Weighted clusters for the spin-1/2 J–Q model on a 2/9-depleted triangular lattice, J = (1, 1, 1), Q = 1

Spins 1/2 sit on an infinite triangular lattice with 2/9 of its sites removed. Its 2D cell has seven sites (A, B1 to B6), and B5(1,0) is B5 shifted by (1,0) cells. Each cell's 15 bonds form three symmetry classes:
class 1, J₁ = 1: B1–B5(1,0), B2–B6(−1,1), B3–B4(0,1) (making dimers)
class 2, J₂ = 1: A–B1, A–B2, A–B3, A–B4, A–B5, A–B6 (making six-arm stars)
class 3, J₃ = 1: B1–B3, B1–B6, B2–B3, B2–B5, B4–B5, B4–B6 (making hexagons)
H = Σ J Sᵢ·Sⱼ − Q Σ R counts each bond once, with Q = 1 and ħ = 1. Each cell has a term R on the rings A–B1–B3–B2, A–B1–B6–B4, A–B2–B5–B4, A–B3–B1–B6, A–B3–B2–B5 and A–B5–B4–B6. On a ring 1–2–3–4, R = Π₁₂Π₃₄ + Π₁₄Π₂₃, with the singlet projector Πᵢⱼ = 1/4 − Sᵢ·Sⱼ. Bound the ground-state energy per site, e.

Bounds are rounded outwards (lower ones down, upper ones up). Gaps and percentages come from the printed numbers.

Let c₁, c₂, c₃ be the means of ⟨S·S⟩ over each class and r that of ⟨R⟩ over the rings. Then e = (3/7)c₁ + (6/7)c₂ + (6/7)c₃ − (6/7)r. One bond has S·S = −3/4, 1/4 at total spin 0, 1, with levels −0.75, 0.25. R lies between 0 and 3/2. Term by term, e ≥ −(15/7) × 0.75 − (6/7) × 1.5 > −2.8929.

Any state bounds e from above. These repeat a unit along the given cell vectors, perhaps with commuting or disjoint gates on top, so that interval arithmetic can evaluate them on the infinite lattice.
optimized unit | repeated by | e ≤
21 unentangled spins | (1,1) (1,−2) | −0.6007
one 14-site cluster | (1,0) (1,−2) | −1.1086
two 14-site clusters joined by seven 4-site gates | (2,−2) (1,1) | −1.1128

For Anderson's cluster bound, spread one cell's total couplings, 3 for c₁, 6 for c₂, 6 for c₃ and −6 for r, over the matching terms in a cluster, to make an operator W. Averaged over its symmetry copies, ⟨W⟩ = 7e in the ground state, so e ≥ λ/7 for its lowest eigenvalue λ. The weights can be tuned, and other terms added with weights that cancel over equivalent places, since neither changes that average. These are six of 49 clusters tried with tuned weights, each the best trade-off of bound and simplicity in its size range, except IV, picked as a weaker contrast:
I, A with five of its six neighbours and one further site: A, B1, B3, B6, B2, B4, B5(1,0)
II, A with its six neighbours and two further sites: A, B1, B3, B6, B5, B2, B4, B1(−1,0), B5(1,0)
III, a triangle with its six neighbours and two further sites: A, B1, B3, B2, B6, B4, B5, B4(0,1), B5(1,0), B1(−1,0), B3(0,−1)
IV, a class-2 bond with its six neighbours and three further sites: A, B1, B5, B5(1,0), A(1,0), B3, B6, B1(−1,0), B2, B4, A(−1,0)
V, A with its six neighbours and six further sites: A, B1, B2, B3, B4, B5, B6, B1(−1,0), B3(0,−1), B4(0,1), B5(1,0), B2(1,−1), B6(−1,1)
VI, A with its six neighbours and seven further sites: A, B1, B3, B6, B5, B2, B4, B1(−1,0), B5(1,0), B3(0,−1), B6(−1,1), A(−1,0), B4(0,1), B2(1,−1)

The table has certified lower bounds on e, with the number of free weights in brackets. The gap is from a row's best bound to the best trial state's energy, relative to 1.0057, that state's depth below the infinite-temperature energy −3/28.
cluster | sites | bonds by class | equal weights | tuned weights | added pair terms | added four-site terms | gap | seconds
I | 7 | 1+5+4 | −1.3643 | −1.1889 (4) | −1.1888 (6) | −1.1743 (17) | 6.1% | <0.1
II | 9 | 2+6+6 | −1.2036 | −1.1684 (3) | −1.1668 (5) | −1.1645 (24) | 5.1% | 0.2
III | 11 | 4+6+6 | −1.1613 | −1.1554 (3) | −1.1540 (7) | −1.1472 (87) | 3.4% | 7
IV | 11 | 2+8+6 | −1.2769 | −1.1684 (4) | −1.1555 (7) | −1.1528 (26) | 4.0% | 0.7
V | 13 | 6+6+6 | −1.1464 | none free | none free | none free | 3.3% | 0.2
VI | 14 | 6+7+6 | −1.2150 | −1.1464 (12) | −1.1450 (40) | not run | 3.2% | 5
On VI, tuned weights close 67% of the gap from −1.2150 and added pair terms 1.4%.

Number the sites of V from 1 to 13. Equal weights put 0.5 for c₁ on 2–11, 3–13, 4–10, 5–9, 6–8, 7–12; 1 for c₂ on 1–2, 1–3, 1–4, 1–5, 1–6, 1–7; 1 for c₃ on 2–4, 2–7, 3–4, 3–6, 5–6, 5–7; −1 for r on 1–2–4–3, 1–2–7–5, 1–3–6–5, 1–4–2–7, 1–4–3–6, 1–6–5–7. For total Sᶻ = 1/2, 3/2, 5/2, 7/2, 9/2, W's lowest levels are −8.0247, −8.0247, −8.0238, −7.5919, −4.0699, and no other sector goes below the least of them. Interval Cholesky factorization proves W ≥ −8.0248, so e ≥ −1.1464.

The best lower bound is the table's entry for VI with added pair terms, whose certificate isn't printed. So −1.1450 ≤ e ≤ −1.1128, which is 0.5121 to 0.5443 below the unentangled state's −0.6007. Diagonalizing 14 sites with periods (1,0) (1,−2) gives an uncertified −1.1301.
uncertified mean | optimum of cluster VI | best trial state | difference × coefficient in e
c₁ | −0.1621 | −0.0437 | 0.0507
c₂ | −0.1653 | −0.1659 | −0.0005
c₃ | −0.3344 | −0.3398 | −0.0046
r | 0.7549 | 0.7708 | −0.0136
The last column adds up to 0.0320, which differs from cluster VI's gap of 0.0322 owing to rounding.

Reusing cluster V, without added terms, at other values of Q gives these bounds, beside its uncertified means:
Q | e ≥ | c₁ | c₂ | c₃ | r
0.25 | −0.6854 | −0.35 | −0.16 | −0.31 | 0.64
0.5 | −0.8304 | −0.26 | −0.16 | −0.32 | 0.70
0.75 | −0.9851 | −0.21 | −0.16 | −0.33 | 0.74
1.25 | −1.3114 | −0.12 | −0.17 | −0.34 | 0.77
1.5 | −1.4773 | −0.11 | −0.17 | −0.34 | 0.78
2 | −1.8102 | −0.11 | −0.17 | −0.34 | 0.78
Used as a trial state at another Q, the original ground state has energy e + (−(6/7)r)(Q − 1), which can't be below that row's bound. Since e ≤ −1.1128, Q = 2 gives r ≤ (−1.8102 + 1.1128)/(−6/7) ≤ 0.814 and Q = 0.25 gives r ≥ (−0.6854 + 1.1128)/(9/14) ≥ 0.664.